The best shape of cluster for the Hubbard model on the simple cubic lattice at n = 1

Spin-½ electrons move on an infinite three-dimensional lattice. The bond vectors, in the lattice basis, are (1,0,0), (0,1,0), (0,0,1). Each site has six bonds.

  H = −Σ_bonds t T_ij + Σ_sites (U/2) q_i²,

with T_ij = Σ_σ (c†_iσ c_jσ + h.c.) and q_i = n_i − 1. Here t = 1 and U = 6. There is n = 1 electron per site, and e is the ground-state energy per site.

Which of these clusters of six sites gives the highest lower bound on e? Sites are named by position, so 100 is the site at (1,0,0).
  (a) 001 002 010 101 110 111
  (b) 000 001 002 011 110 111
  (c) 001 002 010 011 100 101
  (d) 010 011 012 021 101 111
  (e) 010 011 012 101 111 121
  (f) 001 010 011 012 021 111
  (g) 000 001 010 011 100 111
  (h) 000 001 010 101 110 111
  (i) 000 001 010 011 100 101

Bounds are rounded outwards (lower ones down, upper ones up). Gaps come from the printed numbers.

Averaging a ground state over the lattice's symmetries keeps its energy and gives equivalent terms equal means. So if a cluster operator h has the same total coefficient, for each type of term, as one cell of H, then e = ⟨h⟩, which is at least the lowest level λ of h over all sectors of particle number and Sᶻ. Particle–hole symmetry makes a chemical potential unnecessary. A cluster's means refer to the lowest state of h, or to a mixture if there are several. A cell has three bonds, so with the sites numbered as listed, equal weights are:
cluster | bonds | shape | weight of a bond | of a site
(a) | 12 14 35 46 56 | path | 3/5 | 1/6
(b) | 12 23 24 46 56 | tree | 3/5 | 1/6
(c) | 12 14 16 34 56 | tree | 3/5 | 1/6
(d) | 12 23 24 26 56 | tree | 3/5 | 1/6
(e) | 12 23 25 45 56 | tree | 3/5 | 1/6
(f) | 13 23 34 35 36 | star | 3/5 | 1/6
(g) | 12 13 15 24 34 46 | 4-ring, two dangling sites | 1/2 | 1/6
(h) | 12 13 24 35 46 56 | 6-ring | 1/2 | 1/6
(i) | 12 13 15 24 26 34 56 | two 4-rings | 3/7 | 1/6

Upper bounds come from trial states. Uncorrelated sites, filled at random so as to minimize just the on-site terms, have energy 0. A Hartree–Fock state in a doubled cell (local spins up to 0.38, hardly any net spin) gives e ≤ −0.8375. Separate rods holding 2/3 of the bonds, in matrix-product states of bond dimension 50, give e ≤ −0.6323. A gap is the distance from a lower bound to −0.8375, relative to the energy 0.8375 gained over the uncorrelated sites.

N lists the particle numbers in one optimal mixture, with uncertified probabilities.
cluster | equal weights | optimized weights | gap | N | seconds
(a) | −2.9265 | −2.7049 | 223% | 6 | 0.3
(b) | −2.6278 | −2.2724 | 171% | 5 (0.076), 6 (0.847), 7 (0.077) | 0.5
(c) | −2.8882 | −2.2699 | 171% | 5 (0.16), 6 (0.68), 7 (0.16) | 0.5
(d) | −2.5004 | −1.8542 | 121% | 4 (0.070), 5 (0.027), 6 (0.796), 7 (0.027), 8 (0.070), others (0.010) | 0.7
(e) | −2.5599 | −2.2293 | 166% | 6 | 0.2
(f) | −2.0507 | −1.5741 | 88% | 3 (0.006), 4 (0.032), 5 (0.070), 6 (0.783), 7 (0.069), 8 (0.032), 9 (0.006), others (0.002) | 0.2
(g) | −2.1995 | −1.9212 | 129% | 5 (0.026), 6 (0.948), 7 (0.026) | 0.2
(h) | −2.7048 | −2.7048 | 223% | 6 | 0.1
(i) | −2.0746 | −1.9201 | 129% | 6 | 0.2

Cluster (f) is best either way. More bonds do not settle it: (i) has 7, against 5 in (f). Reweighting helps (d) most, by 0.6462.

The weights of (a) round to
  h = −0.5(T_12 + T_35)/2 − 1.5(T_14 + T_56)/2 − T_46 + (q_1² + q_5²)/2 + 0.09(q_2² + q_3²)/2 + 1.91(q_4² + q_6²)/2.
With 0, 1, 2, … electrons the lowest levels are about 3.00, 0.72, −1.06, −1.88, −2.49, −2.61, −2.705, −2.61, −2.49, −1.88, −1.06, 0.72, 3.00. The proved minimum gives e ≥ −2.7049.

The weights of (d) round to
  h = −2.25(T_12 + T_23 + T_24)/3 − 0.75 T_26 + 3 q_2².
The levels are about 3.00, −0.62, −1.854, −1.854, −1.854, −1.854, −1.854, −1.854, −1.854, −1.854, −1.854, −0.62, 3.00. The proved minimum gives e ≥ −1.8542.

For (f), h is the sum over rows of the coefficient times the average of the operators.
operators | equal share | mean at equal shares (uncertified) | optimized coefficient, rounded
q_i², total 3:
  q_1², q_2², q_4², q_5², q_6² | 5/6 | 0.14 | 0
  q_3² | 1/6 | 0.43 | 3
The terms that leave no choice add −3(T_13 + T_23 + T_34 + T_35 + T_36)/5.
The levels are about 3.00, −0.51, −1.574, −1.574, −1.574, −1.574, −1.574, −1.574, −1.574, −1.574, −1.574, −0.51, 3.00. The proved minimum gives e ≥ −1.5741. Equal weights let ⟨q_3²⟩ exceed ⟨q_1²⟩ by 0.29, and the optimum brings both to about 0.26.

The gap 0.7366 of (f) splits among the terms of H by the difference of their uncertified means:
term | coefficient per site | mean in the bound | in the best trial state | part of the gap
T_ij | −3 | 0.7807 | 0.4850 | 0.887
q_i² | 3 | 0.2560 | 0.2059 | −0.150

Two shapes can share H, each adding its own λ. Pairing (f) with (a), (b), (c), (d), (e), (g), (h) or (i) gains nothing at this precision.

Result: −1.5741 ≤ e ≤ −0.8375, a gap of 88%. The lower bound comes from cluster (f), as worked above.

With U tripled, the optimized bounds become (a) −1.3253, (b) −1.0674, (c) −1.0483, (d) −0.8330, (e) −0.9937, (f) −0.6893, (g) −0.9204, (h) −1.3243 and (i) −0.9065, so the lead is unchanged.